Raising a lower bound a few operators at a time: 4 electrons in 5 orbitals of [H···H···SiH₃]⁺ with H1 0.89 Å from H2 and 1.86 Å from Si

The reacting complex [H···H···SiH₃]⁺, with H1 0.89 Å from H2 and 1.86 Å from Si, in a straight line. Bond lengths in Å: Si–H6 1.46. We keep 4 electrons in 5 localized RHF/6-31G orbitals, and freeze the other 14. Filled in the mean field: 1 = σ(H1–H2), 2 = σ(Si–H6). Empty: 3 = p(Si), 4 = σ*(H1–H2), 5 = σ*(Si–H6).

Let a_p and b_p remove an up and a down electron from orbital p, and E_pq = a_p†a_q + b_p†b_q. Then H = Σ h_pq E_pq + ½ Σ (pq|rs) (E_pq E_rs − δ_qr E_ps) is defined by these rounded integrals, with h_pq = h_qp and (pq|rs) = (qp|rs) = (rs|pq). Any others are set to zero. That can drop small repulsion integrals. With that and the rounding, this H is only a model of the active space. Energies are in millihartree.
h11 = −1887, h22 = −1796, h33 = −1323, h44 = −1208, h55 = −1164, h12 = −34, h13 = −29, h14 = −107, h15 = −13, h23 = 47, h24 = 3, h25 = 19, h34 = 132, h35 = 101, h45 = −21
(11|11) = 591, (11|22) = 210, (11|33) = 309, (11|44) = 587, (11|55) = 219, (22|22) = 563, (22|33) = 331, (22|44) = 187, (22|55) = 506, (33|33) = 383, (33|44) = 276, (33|55) = 324, (44|44) = 659, (44|55) = 194, (55|55) = 495
(12|12) = 3, (13|13) = 47, (14|14) = 159, (15|15) = 5, (23|23) = 27, (25|25) = 130, (34|34) = 17, (35|35) = 23
(11|13) = 91, (11|14) = 46, (11|15) = −17, (11|23) = −28, (11|24) = 11, (11|25) = 31, (11|34) = 19, (11|35) = −26, (11|45) = −12, (22|13) = −34, (22|14) = 31, (22|15) = 20, (22|23) = 4, (22|24) = −17, (22|25) = −79, (22|34) = 8, (22|35) = −6, (22|45) = 4, (33|12) = 7, (33|13) = −24, (33|14) = 56, (33|15) = 3, (33|25) = 46, (33|34) = 14, (33|35) = −3, (33|45) = −4, (44|13) = 101, (44|14) = −26, (44|15) = −18, (44|23) = −24, (44|24) = 14, (44|25) = 25, (44|34) = 3, (44|35) = −22, (44|45) = −11, (55|13) = −32, (55|14) = 33, (55|15) = 17, (55|24) = −14, (55|25) = −89, (55|34) = 8, (55|35) = −4, (55|45) = 5
(12|13) = −4, (12|14) = 8, (12|23) = −6, (12|25) = 9, (12|35) = −6, (13|15) = −9, (13|24) = 3, (13|25) = −8, (13|34) = 8, (13|45) = −3, (14|23) = −7, (14|24) = −4, (14|25) = 9, (14|34) = 44, (14|35) = −8, (14|45) = −7, (15|23) = −5, (15|25) = −4, (15|35) = −6, (23|25) = −8, (23|35) = 21, (24|25) = 5, (25|35) = −7, (25|45) = −6, (34|45) = −3

E₀ is the lowest energy of this finite-basis H for 4 electrons with total spin 0. ⟨H⟩ is linear in the moments γ_pq = ⟨E_pq⟩ and Γ(pq|rs) = ⟨E_pq E_rs⟩ − δ_qr γ_ps, the spin-free one- and two-electron reduced density matrices (RDMs). As H is real, we can take the state to be real, with γ_pq = γ_qp and Γ(pq|rs) = Γ(rs|pq) = Γ(qp|sr). Minimizing ⟨H⟩ over all values of the moments that meet a chosen set of necessary conditions is a semidefinite program, and gives a lower bound (the variational 2-RDM method, or bootstrap).

Our operators are the excitations E_pq, the triplet excitations M_pq = √6 b_p†a_q, the singlet pairs S_pq = b_q a_p + b_p a_q, the triplet pairs T_pq = √6 a_q a_p, the hole pairs S† and T†, and c_p = √2 a_p and c†. The square roots only clear fractions. Averaging a state over all directions of its spin leaves γ and Γ unchanged, so we always do so, for trial states too. Then γ and Γ determine the averages of our operators' products. Normal ordering gives
⟨E_pq†E_rs⟩ = δ_pr γ_qs + Γ(qp|rs)
⟨M_pq†M_rs⟩ = 3δ_pr γ_qs − Γ(qp|rs) − 2Γ(qs|rp)
⟨S_pq†S_rs⟩ = Γ(pr|qs) + Γ(ps|qr)
⟨T_pq†T_rs⟩ = Γ(pr|qs) − Γ(ps|qr)
For holes, add 2δ_pq w_rs + 2δ_rs w_pq − δ_ps w_rq − δ_rq w_ps to each Γ(pq|rs), where w = δ − γ.

The N-representability conditions that we impose are:
- Sum rules, two for the number of electrons and one for the total spin: Σ γ_pp = 4, Σ_r Γ(pq|rr) = 3γ_pq and Σ_r Γ(pr|rq) = 0.
- Box bounds: 0 ≤ γ_pp ≤ 2, 0 ≤ Γ(pp|qq) ≤ 4, and any other γ is within ±1 and Γ within ±2.
- ⟨A†A⟩ ≥ 0 for each single operator A above.
- The square O†O has ⟨O†O⟩ ≥ 0 for every real combination O of the operators in a chosen basis, so that their moment matrix ⟨A†B⟩ is positive semidefinite. It has a block for each type of operator, and the constant 1 counts as type E. Complete blocks give the P (S, T), Q (S†, T†) and G (E, M) conditions.

This H is small enough to diagonalize, so we do that first. To make a trial state, we take the main kets of the exact lowest state, and optimize and round their amplitudes. This trial state, which we don't normalize, gives an upper bound. In its kets, pq creates the singlet pair a_p†b_q† + a_q†b_p†, and pp creates a_p†b_p†.
ψ = 500|11 22⟩ − 62|22 44⟩ − 53|11 55⟩ − 19|22 33⟩ − 12|11 33⟩ + 11|22 34⟩ + 8|11 35⟩ − 7|14 22⟩ + 6|44 55⟩ − 4|11 45⟩ + 4|22 35⟩ − 3|11 23⟩ − 3|12 35⟩ + 3|13 22⟩ + 2|11 34⟩ − 2|12 44⟩ − 2|12 55⟩ − 2|13 24⟩ + 2|14 23⟩ − 2|14 25⟩ − 2|22 45⟩ + 2|33 55⟩ − |34 55⟩
Its energy is U ≈ −5414.879, and its correlation energy, counted from its first ket, is 37. The orbitals hold 1.96, 1.97, 0.01, 0.03 and 0.02 electrons, each rounded separately. By the gap we mean U minus the lower bound, and by a gain or loss a rise or fall of the lower bound. We also solve with complete blocks beforehand, and use that bound and E₀ to judge our progress and decide when to stop.

We start with the operators that come nearest to annihilating ψ, those whose ⟨A†A⟩ in ψ is under 0.5 times its average over all states with this number and spin:
Block E: all but the constant, E11, E22, E31, E32, E41, E42, E51 and E52
Block M: all but M31, M32, M41, M42, M51 and M52
Block S: all but S11, S12 and S22
Block S†: all but S33†, S34†, S35†, S44†, S45† and S55†
Block T: all but T12
Block T†: all but T34†, T35† and T45†
Block c: c3, c4, c5
Block c†: c1†, c2†
The bound is then −6372.

At each step we look for single operators or small groups that would rule out the current minimizer, and shortlist them, mainly by cheap estimates that use ψ. We try each candidate by solving again, and keep the one that raises the bound most per operator. Those that we show or work through are picked afterwards: the winner, and a sample that favours large gains and violations. Choices are made before rounding, and ties or very near ties are broken arbitrarily. Gains, losses and computed bounds follow from the rounded gaps, so a very small gain or loss shows as zero. Moments, matrix entries, weights and other diagnostics are each rounded from unrounded values, so they can disagree in the last digits, or show as zero when small. Numbers are computed in floating point unless they are called proved. Proved bounds are rounded outwards, and the windows between them come from the printed numbers, as do percentages. By the minimizer we mean the optimal moments, taken near their analytic centre if they aren't unique.

In tables, O combines the new operators, and perhaps some already in the basis, so that its square has a negative average at the minimizer.

Steps 1 to 5, showing only what we keep:
step | gap | add | O | ⟨O†O⟩ | in ψ | gain
1 | 957 | S11 | S11 + S33 − S35 | −12 | 3.6 | 430
2 | 527 | E52 | E13 + E15 − E52 | −6.1 | 1.9 | 364
3 | 163.0 | E32 | E15 − E23 − E32 | −6.0 | 1.9 | 97.1
4 | 65.9 | S12 | S44 − 0.8 S12 | −5.0 | 1.3 | 27.9
5 | 38.0 | S22 | S55 + 0.2 S22 | −0.16 | 0.035 | 10.5

The dual solution is a certificate: it writes ⟨H⟩ as the bound plus nonnegative terms, such as weighted squares. A term's slack is its value in ψ, so the slacks add up to the gap and show where the bound, or ψ, falls short. In a tight certificate, an operator's square can therefore have a large weight only if the operator nearly annihilates ψ. A certificate's split into squares isn't unique, so squares that we quote in different places can come from different splits.

Step 6. The gap is 27.50. We try 25 candidates.
Slack in each block or other part of the certificate, leaving out any that rounds to zero: E 6.3, M 7.5, S 9.7, S† 3.8, T 0.2.
Terms with most slack, taking at most one from each block: the square of S44 + 0.57 S33 + 0.34 S55 − 0.27 S35 + … with weight 108 has 6; the square of E14 + 0.43 E25 − 0.37 E23 + 0.36 E43 + … with weight 58 has 6.
The off-diagonal moments that lower the minimizer's energy most, relative to ψ, are Γ(14|14) = −0.35 (−0.24 in ψ; coefficient 159 in ⟨H⟩, counting every term with this moment), Γ(25|25) = −0.30 (−0.21 in ψ; coefficient 130 in ⟨H⟩), Γ(13|13) = −0.20 (−0.07 in ψ; coefficient 47 in ⟨H⟩) and γ34 = −0.026 (−0.008 in ψ; coefficient 264 in ⟨H⟩).
As a check, we then solve for each operator not yet in block E, with these gains: the constant → 0.20; E11 → 0.22; E22 → 0.19; E31 → 4.07; E41 → 6.15; E42 → 3.21; E51 → 0.70.
And for each not yet in block M: M31 → 2.95; M32 → 0.73; M41 → 1.69; M42 → 0.73; M51 → 0.31; M52 → 1.30.
And for each not yet in block S†: S33† → 2.04; S34† → 0.70; S35† → 0.31; S44† → 10.09; S45† → 0.03; S55† → 6.53.
And for each not yet in block T: T12 → 4.01.
And for each not yet in block T†: T34† → 1.40; T35† → 0.00; T45† → 0.34.
The best of these is also the best of our candidates. We keep S44†, which puts a singlet pair into σ*(H1–H2). To see why S11† and S44† go together, note that S11†|22 44⟩ = S44†|11 22⟩. These kets have amplitudes −62 and 500 in ψ, so they cancel in S11† + 0.12 S44†. Its square averages to 0.010 in ψ, against 0.070 for S11† alone. The new certificate has S44† in the square of S11† + 0.36 S13† + 0.15 S44† − 0.12 S14† + …, with weight 116, and its cross terms with S44† supply 71 of the coefficient 159 of Γ(14|14) in ⟨H⟩.

If a square averages to −v at the minimizer, forcing it up to zero should raise the bound by about kv²/2, where k is its stiffness. A new operator often gains more than that, since it allows other squares too. One extra solve gives the stiffness of every square: 1/k = gᵀ(∇²Φ)⁻¹g, where g is the gradient of that average with respect to the independent moments, and Φ = −μ Σ log det is the interior-point solver's barrier, summed over the blocks and scalar inequalities, at the central path's point with μ = gap/200.

Step 7. The gap is 17.41. We try 25 candidates, and show 11.
Terms with most slack: the square of E14 − 0.35 E23 + 0.34 E13 + 0.34 E25 + … with weight 73 has 5.4; the square of S33 + 0.69 S55 − 0.56 S35 + 0.55 S44 + … with weight 65 has 2.6; the square of S11† − 0.53 S25† + 0.41 S22† + 0.37 S13† + … with weight 75 has 2.3.
(a) The minimizer has Γ(14|25) = −0.23 (−0.02 in ψ; coefficient 18 in ⟨H⟩). For A = E25, B = E14, C = E41 and D = E52,
⟨A†A⟩ = γ55 + Γ(25|52) = 0.042
⟨A†B⟩ = Γ(14|52) = 0.031, ⟨B†B⟩ = γ44 + Γ(14|41) = 0.057
⟨A†C⟩ = Γ(14|25) = −0.23, ⟨B†C⟩ = Γ(14|14) = −0.29, ⟨C†C⟩ = γ11 + Γ(14|41) = 1.93
⟨A†D⟩ = Γ(25|25) = −0.27, ⟨B†D⟩ = Γ(14|25) = −0.23, ⟨C†D⟩ = Γ(14|52) = 0.03, ⟨D†D⟩ = γ22 + Γ(25|52) = 1.95
So O = A + 0.9B + 0.2C + 0.2D has ⟨O†O⟩ = −0.086, against 0.031 in ψ.
Adding E41 would give the enlarged matrix the lowest eigenvalue −0.081, whose eigenvector's square has stiffness 2100, which suggests a gain of 6.9. It gains 4.74.
(b) The minimizer has Γ(13|24) = −0.27 (−0.02 in ψ; coefficient 6 in ⟨H⟩) and Γ(14|25) = −0.23 (−0.02 in ψ; coefficient 18 in ⟨H⟩). For A = T34, B = T45 and C = T12,
⟨A†A⟩ = Γ(33|44) − Γ(34|43) = 0.008
⟨A†B⟩ = Γ(34|45) − Γ(35|44) = 0.007, ⟨B†B⟩ = Γ(44|55) − Γ(45|54) = 0.01
⟨A†C⟩ = Γ(13|24) − Γ(14|23) = −0.47, ⟨B†C⟩ = Γ(14|25) − Γ(15|24) = −0.41, ⟨C†C⟩ = Γ(11|22) − Γ(12|21) = 5.66
So O = A + 0.8B + 0.1C has ⟨O†O⟩ = −0.077, against 0.046 in ψ.
Adding T12 would give eigenvalue −0.059 and stiffness 560, so we expect 1.0. It gains 1.97.
Gains from other candidates: E11 → 0.61; E31 → 2.47; E42 → 1.52; M31 → 0.78; M51 → 0.32; S33† → 2.89; S35† → 0.33; S55† → 4.43; T34†, T35† and T45† → 0.41.
We keep E41, which moves an electron from σ(H1–H2) to σ*(H1–H2). Note that E14|22 44⟩ = E41|11 22⟩. These kets have amplitudes −62 and 500 in ψ, so they cancel in E14 + 0.12 E41. Its square averages to 0.0023 in ψ, against 0.032 for E14 alone. The new certificate has E41 in the square of E14 + 0.53 E25 − 0.5 E23 + 0.17 E41 + …, with weight 59, and its cross terms with E41 supply 11 of the coefficient 18 of Γ(14|25) in ⟨H⟩.

Step 8. The gap is 12.67. We try 21 candidates, and show 11.
Slack by part: E 1.7, M 2.1, S 4.3, S† 4.2, T 0.4.
Terms with most slack: the square of S33 + 0.79 S55 − 0.5 S35 + 0.33 S25 + … with weight 63 has 2.6; the square of S25† − 0.94 S11† − 0.82 S22† − 0.33 S13† + … with weight 39 has 2.2.
(a) The minimizer has Γ(13|24) = −0.16 (−0.02 in ψ; coefficient 6 in ⟨H⟩) and Γ(14|23) = 0.07 (0.02 in ψ; coefficient −14 in ⟨H⟩). For A = T34 and B = T12,
⟨A†A⟩ = Γ(33|44) − Γ(34|43) = 0.0064
⟨A†B⟩ = Γ(13|24) − Γ(14|23) = −0.237, ⟨B†B⟩ = Γ(11|22) − Γ(12|21) = 5.67
So O = A + 0.04B has ⟨O†O⟩ = −0.0035, against 0.0060 in ψ.
Adding T12 would give eigenvalue −0.012 and stiffness 1700, so we expect 0.12. It gains 0.26.
(b) The minimizer has γ14 = −0.044 (−0.024 in ψ; coefficient −214 in ⟨H⟩) and Γ(22|44) = 0.092 (0.063 in ψ). For A = M24, B = M21, C = M23 and D = M51,
⟨A†A⟩ = 3γ44 − 2Γ(22|44) − Γ(24|42) = 0.0048
⟨A†B⟩ = 3γ14 − Γ(12|24) − 2Γ(14|22) = 0.0034, ⟨B†B⟩ = 3γ11 − 2Γ(11|22) − Γ(12|21) = 0.0330
⟨A†C⟩ = 3γ34 − 2Γ(22|34) − Γ(23|42) = −0.0090, ⟨B†C⟩ = 3γ13 − Γ(12|23) − 2Γ(13|22) = −0.0331, ⟨C†C⟩ = 3γ33 − 2Γ(22|33) − Γ(23|32) = 0.046
⟨A†D⟩ = −2Γ(14|25) − Γ(15|24) = 0.147, ⟨B†D⟩ = −2Γ(11|25) − Γ(12|51) = 0.258, ⟨C†D⟩ = −2Γ(13|25) − Γ(15|23) = −0.190, ⟨D†D⟩ = 3γ11 − 2Γ(11|55) − Γ(15|51) = 5.71
So O = A + 0.6B + 0.4C − 0.04D has ⟨O†O⟩ = −0.0039, against 0.036 in ψ.
Adding M51 would give eigenvalue −0.0063 and stiffness 3500, so we expect 0.07. It gains 0.15.
(c) The minimizer has Γ(22|22) = 1.897 (1.97 in ψ), γ22 = 1.943, γ55 = 0.04, Γ(25|25) = −0.27 and Γ(55|55) = 0.04. For O = S22† + 0.1 S55†,
⟨O†O⟩ = [4 − 4γ22 + 2Γ(22|22)] + 0.01[4 − 4γ55 + 2Γ(55|55)] + 0.4Γ(25|25) = 0.022 + 0.039 − 0.108 = −0.047, against 0.0050 in ψ.
Adding S55† would give eigenvalue −0.071 and stiffness 1800, so we expect 4.5. It gains 4.83.
Gains from other candidates: the constant → 0.89; E11 → 1.04; E11 and E22 → 8.20; E22 → 0.74; E42 → 0.47; M31 → 0.58; M32 and M41 → 0.61; M52 → 1.05.
We keep S55†, which puts a singlet pair into σ*(Si–H6). Note that S22†|11 55⟩ = S55†|11 22⟩. These kets have amplitudes −53 and 500 in ψ, so they cancel in S22† + 0.11 S55†. Its square averages to 0.0050 in ψ, against 0.049 for S22† alone. The new certificate has S55† in the square of S22† − 0.6 S25† + 0.21 S23† + 0.11 S55† + …, with weight 82, and its cross terms with S55† supply 37 of the coefficient 130 of Γ(25|25) in ⟨H⟩.

Step 9. The gap is 7.84. We try 19 candidates, and show 9.
Slack by part: E 1.2, M 1.1, S 2.7, S† 2.2, T 0.6.
(a) The minimizer has Γ(22|22) = 1.93 (1.97 in ψ) and γ25 = −0.015 (0.000 in ψ; coefficient 38 in ⟨H⟩). For A = S22†, B = S25†, C = S55† and D = S45†,
⟨A†A⟩ = 4 − 4γ22 + 2Γ(22|22) = 0.05133
⟨A†B⟩ = −2γ25 + 2Γ(22|25) = 0.00504, ⟨B†B⟩ = 2 − γ22 − γ55 + Γ(22|55) + Γ(25|52) = 0.0201
⟨A†C⟩ = 2Γ(25|25) = −0.4288, ⟨B†C⟩ = −2γ25 + 2Γ(25|55) = 0.0325, ⟨C†C⟩ = 4 − 4γ55 + 2Γ(55|55) = 3.940
⟨A†D⟩ = 2Γ(24|25) = −0.0548, ⟨B†D⟩ = −γ24 + Γ(24|55) + Γ(25|54) = 0.007, ⟨C†D⟩ = −2γ45 + 2Γ(45|55) = −0.005, ⟨D†D⟩ = 2 − γ44 − γ55 + Γ(44|55) + Γ(45|54) = 1.93
So O = A − 0.4B + 0.11C + 0.03D has ⟨O†O⟩ = −0.00076, against 0.0049 in ψ.
Adding S45† would give eigenvalue −0.0025 and stiffness 15000, so we expect 0.05. It gains 0.12.
(b) The minimizer has Γ(13|13) = −0.18 (−0.07 in ψ; coefficient 47 in ⟨H⟩) and Γ(11|33) = 0.030 (0.004 in ψ). For A = M13, B = M22 and C = M31,
⟨A†A⟩ = 3γ33 − 2Γ(11|33) − Γ(13|31) = 0.043
⟨A†B⟩ = −2Γ(12|23) − Γ(13|22) = −0.031, ⟨B†B⟩ = 3γ22 − 3Γ(22|22) = 0.06
⟨A†C⟩ = −3Γ(13|13) = 0.54, ⟨B†C⟩ = −2Γ(12|23) − Γ(13|22) = −0.03, ⟨C†C⟩ = 3γ11 − 2Γ(11|33) − Γ(13|31) = 5.80
So O = A + 0.4B − 0.1C has ⟨O†O⟩ = −0.020, against 0.026 in ψ.
Adding M31 would give eigenvalue −0.030 and stiffness 1300, so we expect 0.59. It gains 1.02.
Gains from other candidates: E11 → 0.22; E22 → 0.20; E31 → 1.29; M32 and M41 → 0.64; S33† → 2.98; S33†, S34† and S35† → 4.62; T12 → 0.22.
We keep S33†, which puts a singlet pair into p(Si).

Step 10. The gap is 4.86. We try 18 candidates, and show 9.
Slack by part: E 0.90, M 1.02, S 1.00, S† 1.36, T 0.58.
(a) The minimizer has Γ(13|24) = −0.15 (−0.02 in ψ; coefficient 6 in ⟨H⟩) and Γ(12|34) = 0.008 (0.000 in ψ; coefficient 0 in ⟨H⟩). For A = M14, B = M23 and C = M41,
⟨A†A⟩ = 3γ44 − 2Γ(11|44) − Γ(14|41) = 0.114
⟨A†B⟩ = −2Γ(12|34) − Γ(14|32) = −0.004, ⟨B†B⟩ = 3γ33 − 2Γ(22|33) − Γ(23|32) = 0.030
⟨A†C⟩ = −3Γ(14|14) = 0.76, ⟨B†C⟩ = −2Γ(13|24) − Γ(14|23) = 0.23, ⟨C†C⟩ = 3γ11 − 2Γ(11|44) − Γ(14|41) = 5.85
So O = A + 0.9B − 0.16C has ⟨O†O⟩ = −0.029, against 0.015 in ψ.
Adding M41 would give eigenvalue −0.020 and stiffness 630, so we expect 0.13. It gains 0.34.
(b) The minimizer has Γ(11|11) = 1.945 (1.963 in ψ) and Γ(13|14) = 0.08 (0.04 in ψ; coefficient 0 in ⟨H⟩). For A = S11†, B = S44†, C = S34† and D = S33†,
⟨A†A⟩ = 4 − 4γ11 + 2Γ(11|11) = 0.0791
⟨A†B⟩ = 2Γ(14|14) = −0.508, ⟨B†B⟩ = 4 − 4γ44 + 2Γ(44|44) = 3.91
⟨A†C⟩ = 2Γ(13|14) = 0.160, ⟨B†C⟩ = −2γ34 + 2Γ(34|44) = 0.01, ⟨C†C⟩ = 2 − γ33 − γ44 + Γ(33|44) + Γ(34|43) = 1.95
⟨A†D⟩ = 2Γ(13|13) = −0.217, ⟨B†D⟩ = 2Γ(34|34) = 0.03, ⟨C†D⟩ = −2γ34 + 2Γ(33|34) = 0.02, ⟨D†D⟩ = 4 − 4γ33 + 2Γ(33|33) = 3.96
So O = A + 0.13B − 0.1C + 0.05D has ⟨O†O⟩ = −0.011, against 0.0079 in ψ.
Adding S34† would give eigenvalue −0.016 and stiffness 5600, so we expect 0.72. It gains 1.22.
Gains from other candidates: E11 → 0.13; E31 → 0.80; M31 → 0.35; M32 and M41 → 0.54; M52 → 0.03; S45† → 0.12; T12 → 0.21.
We keep S34†, which puts a singlet pair into p(Si) and σ*(H1–H2).

Step 11. The gap is 3.64. We try 17 candidates, and show 8.
Terms with most slack: the square of S35 − 0.67 S14 − 0.58 S34 − 0.57 S33 + … with weight 64 has 0.6; the square of S11† + 0.54 S22† − 0.32 S25† + 0.22 S13† + … with weight 93 has 0.5; the square of E25 + E14 − 0.49 E23 − 0.35 E43 + … with weight 55 has 0.5.
(a) The minimizer has Γ(13|24) = −0.14 (−0.02 in ψ; coefficient 6 in ⟨H⟩) and Γ(12|34) = 0.007 (0.000 in ψ; coefficient 0 in ⟨H⟩). For A = M14, B = M23 and C = M41,
⟨A†A⟩ = 3γ44 − 2Γ(11|44) − Γ(14|41) = 0.106
⟨A†B⟩ = −2Γ(12|34) − Γ(14|32) = −0.001, ⟨B†B⟩ = 3γ33 − 2Γ(22|33) − Γ(23|32) = 0.025
⟨A†C⟩ = −3Γ(14|14) = 0.734, ⟨B†C⟩ = −2Γ(13|24) − Γ(14|23) = 0.200, ⟨C†C⟩ = 3γ11 − 2Γ(11|44) − Γ(14|41) = 5.87
So O = A + 0.9B − 0.16C has ⟨O†O⟩ = −0.018, against 0.015 in ψ.
Adding M41 would give eigenvalue −0.014 and stiffness 700, so we expect 0.07. It gains 0.25.
(b) The minimizer has Γ(13|24) = −0.14 (−0.02 in ψ; coefficient 6 in ⟨H⟩). For A = E24, B = E13 and C = E31,
⟨A†A⟩ = γ44 + Γ(24|42) = 0.009
⟨A†B⟩ = Γ(13|42) = −0.0005, ⟨B†B⟩ = γ33 + Γ(13|31) = 0.007
⟨A†C⟩ = Γ(13|24) = −0.138, ⟨B†C⟩ = Γ(13|13) = −0.099, ⟨C†C⟩ = γ11 + Γ(13|31) = 1.95
So O = A + 0.8B + 0.1C has ⟨O†O⟩ = −0.011, against 0.0083 in ψ.
Adding E31 would give eigenvalue −0.016 and stiffness 2800, so we expect 0.36. It gains 0.62.
Gains from other candidates: E22 → 0.08; E51 → 0.01; M31 → 0.30; M32 and M41 → 0.39; S35† → 0.42; T12 → 0.26.
We keep E31, which moves an electron from σ(H1–H2) to p(Si). Note that E13|22 33⟩ = E31|11 22⟩. These kets have amplitudes −19 and 500 in ψ, so they cancel in E13 + 0.038 E31. Its square averages to 0.0016 in ψ, against 0.0044 for E13 alone.

Step 12. The gap is 3.02. We try 22 candidates, and show 9.
Off the diagonal, the energy is lowered most by Γ(15|22) = −0.07 (0.00 in ψ; coefficient 40 in ⟨H⟩), Γ(11|25) = −0.024 (0.000 in ψ; coefficient 62 in ⟨H⟩), Γ(11|14) = −0.036 (−0.027 in ψ; coefficient 92 in ⟨H⟩) and Γ(25|25) = −0.214 (−0.209 in ψ; coefficient 130 in ⟨H⟩).
add | lowest eigenvector of the enlarged matrix | eigenvalue −v | eigenvector's square in ψ | k | kv²/2 | gain
1, E22 | 0.5 E13 − 0.3 E22 − 0.3 E55 + 0.6 + … | −0.0028 | 0.0012 | 84000 | 0.33 | 0.99
E11, E22 | 0.5 E13 − 0.4 E22 + 0.4 E11 + 0.4 E44 + … | −0.0082 | 0.0029 | 10000 | 0.34 | 0.99
M31 | 0.7 M13 − 0.5 M11 + 0.3 M22 − 0.04 M31 + … | −0.0057 | 0.0027 | 9100 | 0.15 | 0.20
M31, M51 | 0.7 M13 − 0.5 M11 + 0.2 M14 + 0.2 M55 + … | −0.010 | 0.0058 | 3800 | 0.19 | 0.30
M31, M52 | 0.6 M13 − 0.6 M25 − 0.3 M11 + 0.2 M14 + … | −0.014 | 0.0035 | 970 | 0.10 | 0.26
M41 | 0.6 M14 + 0.4 M13 + 0.3 M23 − 0.07 M41 + … | −0.0042 | 0.0039 | 3900 | 0.03 | 0.12
M42 | 0.6 M43 − 0.4 M11 + 0.4 M44 + 0.009 M42 + … | −0.00041 | 0.0049 | 18000 | <0.01 | 0.00
S35† | 0.7 S22† + 0.6 S11† + 0.3 S12† − 0.07 S35† + … | −0.0093 | 0.0049 | 7800 | 0.34 | 0.46
T12 | 0.7 T25 − 0.5 T34 − 0.4 T14 − 0.03 T12 + … | −0.0036 | 0.0033 | 9900 | 0.06 | 0.13
We keep the constant and E22. The sum E22 + E55 counts the electrons in σ(Si–H6) and σ*(Si–H6) together, and that number fluctuates much less than its parts: its variance is 0.0034 in ψ, against 0.049 for E22 alone. The new certificate has E22 in the square of E22 + 0.94 E55 − 0.78 E13 − 2 + …, with weight 123.

Step 13. The gap is 2.027. We try 16 candidates, and show 6.
Slack by part: E 0.69, M 0.35, S 0.52, S† 0.33, T 0.14.
add | eigenvector | −v | in ψ | k | kv²/2 | gain
E11, E42, E51 | 0.8 E13 + 0.3 E25 − 0.2 E22 + 0.2 E44 + … | −0.0028 | 0.0020 | 36000 | 0.14 | 0.276
E42 | 0.8 E13 + 0.4 E25 + 0.03 E42 + 0.2 + … | −0.0014 | 0.0018 | 29000 | 0.028 | 0.132
E42, E51 | 0.8 E13 + 0.4 E23 + 0.3 E25 + 0.2 + … | −0.0021 | 0.0015 | 34000 | 0.075 | 0.276
M31, M41, M52 | 0.7 M25 + 0.6 M14 − 0.4 M13 + 0.1 M23 + … | −0.032 | 0.0027 | 88 | 0.045 | 0.228
S35† | 0.8 S11† + 0.6 S22† + 0.2 S12† − 0.05 S35† + … | −0.0043 | 0.0026 | 13000 | 0.12 | 0.168
T12 | 0.9 T25 − 0.3 T14 − 0.3 T34 − 0.023 T12 + … | −0.0024 | 0.0026 | 12000 | 0.035 | 0.075
We keep S35†, which puts a singlet pair into p(Si) and σ*(Si–H6).

Step 14. The gap is 1.859. We try 14 candidates, and show 10.
add | eigenvector | −v | in ψ | k | kv²/2 | gain
E42 | 0.8 E13 + 0.4 E25 + 0.2 E53 + 0.03 E42 + … | −0.0016 | 0.0018 | 30000 | 0.038 | 0.143
E51 | 0.7 E23 + 0.5 E13 + 0.3 E24 − 0.025 E51 + … | −0.0010 | 0.0013 | 55000 | 0.028 | 0.094
M31, M41, M52 | 0.7 M25 + 0.5 M14 − 0.4 M13 + 0.1 M23 + … | −0.033 | 0.0036 | 100 | 0.054 | 0.304
M31, M52 | 0.7 M25 − 0.6 M13 + 0.1 M43 − 0.1 M21 + … | −0.017 | 0.0057 | 900 | 0.13 | 0.212
M32, M41 | 0.7 M14 + 0.5 M23 + 0.2 M25 − 0.2 M43 + … | −0.0093 | 0.0048 | 690 | 0.030 | 0.095
M41 | 0.8 M14 + 0.4 M23 + 0.2 M33 − 0.1 M41 + … | −0.0061 | 0.0039 | 1100 | 0.020 | 0.072
M41, M52 | 0.7 M25 + 0.6 M14 − 0.2 M13 + 0.2 M23 + … | −0.023 | 0.0060 | 91 | 0.024 | 0.182
M52 | 0.8 M25 − 0.4 M13 + 0.2 M43 − 0.1 M52 + … | −0.0071 | 0.0068 | 1700 | 0.043 | 0.094
S45† | 0.9 S22† + 0.2 S12† − 0.1 S25† + 0.03 S45† + … | −0.0013 | 0.0013 | 23000 | 0.019 | 0.041
T12 | 0.8 T25 − 0.3 T14 − 0.3 T13 − 0.022 T12 + … | −0.0021 | 0.0021 | 13000 | 0.029 | 0.063
We keep E42, which moves an electron from σ(Si–H6) to σ*(H1–H2).

Step 15. The gap is 1.716. We try 12 candidates, and show 9.
Terms with most slack: the square of E22 − 0.93 E13 + 0.93 E55 − 2 + … with weight 94 has 0.26; the square of S35 − 0.33 S25 + 0.24 S55 + 0.14 S44 + … with weight 82 has 0.23; the square of S11† + 0.2 S22† − 0.13 S14† + 0.13 S44† + … with weight 89 has 0.18.
(a) The minimizer has Γ(15|23) = 0.06 (0.01 in ψ; coefficient −10 in ⟨H⟩). For A = M25, B = M13 and C = M52,
⟨A†A⟩ = 3γ55 − 2Γ(22|55) − Γ(25|52) = 0.071
⟨A†B⟩ = −2Γ(12|53) − Γ(13|52) = −0.0018, ⟨B†B⟩ = 3γ33 − 2Γ(11|33) − Γ(13|31) = 0.021
⟨A†C⟩ = −3Γ(25|25) = 0.637, ⟨B†C⟩ = −Γ(13|25) − 2Γ(15|23) = −0.143, ⟨C†C⟩ = 3γ22 − 2Γ(22|55) − Γ(25|52) = 5.91
So O = A − 0.6B − 0.12C has ⟨O†O⟩ = −0.0076, against 0.0087 in ψ.
Adding M52 would give eigenvalue −0.0092 and stiffness 1400, so we expect 0.059. It gains 0.131.
(b) The minimizer has Γ(15|23) = 0.06 (0.01 in ψ; coefficient −10 in ⟨H⟩). For A = M25, B = M13, C = M52 and D = M31,
⟨A†A⟩ = 3γ55 − 2Γ(22|55) − Γ(25|52) = 0.071
⟨A†B⟩ = −2Γ(12|53) − Γ(13|52) = −0.002, ⟨B†B⟩ = 3γ33 − 2Γ(11|33) − Γ(13|31) = 0.021
⟨A†C⟩ = −3Γ(25|25) = 0.64, ⟨B†C⟩ = −Γ(13|25) − 2Γ(15|23) = −0.14, ⟨C†C⟩ = 3γ22 − 2Γ(22|55) − Γ(25|52) = 5.91
⟨A†D⟩ = −Γ(13|25) − 2Γ(15|23) = −0.14, ⟨B†D⟩ = −3Γ(13|13) = 0.27, ⟨C†D⟩ = −2Γ(12|53) − Γ(13|52) = 0.00, ⟨D†D⟩ = 3γ11 − 2Γ(11|33) − Γ(13|31) = 5.88
So O = A − 0.9B − 0.1C + 0.06D has ⟨O†O⟩ = −0.027, against 0.0078 in ψ.
Adding M31 and M52 would give eigenvalue −0.021 and stiffness 830, so we expect 0.18. They gain 0.265, and separately they gain 0.034 and 0.131.
Gains from other candidates: E51 → 0.101; M31 → 0.034; M31, M41 and M52 → 0.319; M41 and M52 → 0.194; M51 → 0.048; S45† → 0.020; T12 → 0.061.
We keep M31 and M52. Note that M25|11 55⟩ = −M52|11 22⟩. These kets have amplitudes −53 and 500 in ψ, so they cancel in M25 − 0.11 M52. Its square averages to 0.0023 in ψ, against 0.068 for M25 alone. The new certificate has M52 in the square of M25 + 0.25 M23 − 0.23 M55 − 0.11 M52 + …, with weight 59, and its cross terms with M52 supply 38 of the coefficient 130 of Γ(25|25) in ⟨H⟩.

With 17 operators added, the bound is −5416.330 and the gap is 1.451. We stop here, because little is left to gain in this way.

To judge what completing one block would gain, we can add up kv²/2 over the negative eigenvectors that it would have at the last minimizer:
block | lowest eigenvalue | Σ kv²/2 | gain
E | −0.00082 | 0.082 | 0.103
M | −0.010 | 0.043 | 0.151
S† | −0.0011 | 0.018 | 0.040
T | −0.0015 | 0.025 | 0.063
T† | 0.0055 | 0 | 0.000
Completing every block, which gives all of P, Q and G, would leave a gap of 1.179. Adding the T1 and T2 conditions as well, ⟨O†O + OO†⟩ ≥ 0 for every cubic O, would leave 0.168.

To see which of the first 14 choices still matter, we take each out of the final basis in turn:
operators | gain when added | loss if removed now
S11 | 430 | 2.77
E52 | 364 | 3.13
E32 | 97.1 | 0.708
S12 | 27.9 | 0.235
S22 | 10.5 | 1.076
S44† | 10.09 | 0.603
E41 | 4.74 | 3.99
S55† | 4.83 | 0.140
S33† | 2.98 | 0.775
S34† | 1.22 | 0.331
E31 | 0.62 | 0.779
1, E22 | 0.99 | 0.612
S35† | 0.168 | 0.243
E42 | 0.143 | 0.196

Call an orbital full if it holds over 1.5 electrons in ψ, empty if under 0.5, and otherwise half-full. This is what the bound loses when a whole class of operators is taken out of the basis, leaving aside the constant and any linear operators:
block | takes electrons from | puts them into | operators | loss
E | full | full | 3 | 0.597
E | empty | full | 6 | 32.0
E | full | empty | 5 | 29.6
E | empty | empty | 9 | 0.935
M | full | full | 4 | 0.069
M | empty | full | 6 | 0.315
M | full | empty | 2 | 0.265
M | empty | empty | 9 | 0.152
S | full, full | – | 3 | 4.19
S | empty, full | – | 6 | 1.144
S | empty, empty | – | 6 | 4.79
S† | – | full, full | 3 | 0.906
S† | – | empty, full | 6 | 0.136
S† | – | empty, empty | 5 | 0.906
T | empty, full | – | 6 | 0.428
T | empty, empty | – | 3 | 0.024
T† | – | full, full | 1 | 0.000
T† | – | empty, full | 6 | 0.000

The sum-of-squares certificate for the conditions that we chose, rounded to rational numbers and verified in exact arithmetic, proves E₀ ≥ −5416.330. These are some of its main squares:
weight | operator | slack
216 | E25 − 0.13 E23 + 0.11 E52 + 0.22 + … | 0.09
215 | E14 + 0.3 E13 − 0.15 E22 + 0.32 + … | 0.08
117 | E55 + 0.99 E22 − 0.7 E13 − 1.96 + … | 0.28
111 | S44 + 0.22 S34 + 0.17 S13 + 0.14 S33 + … | 0.03
97 | S11† + 0.13 S44† − 0.1 S14† + 0.09 S13† + … | 0.11
59 | M25 + 0.25 M23 − 0.24 M55 − 0.23 M44 + … | 0.09
Since E25 takes an electron from the nearly empty σ*(Si–H6), it nearly annihilates ψ, and its square averages to only 0.023 there.

With the trial state, we have proved −5416.330 ≤ E₀ ≤ −5414.878, a window of 1.452, or 3.9% of ψ's correlation energy. Our earlier diagonalization gave E₀ ≈ −5415.047, so the lower bound is off by 1.283 and the upper by 0.169.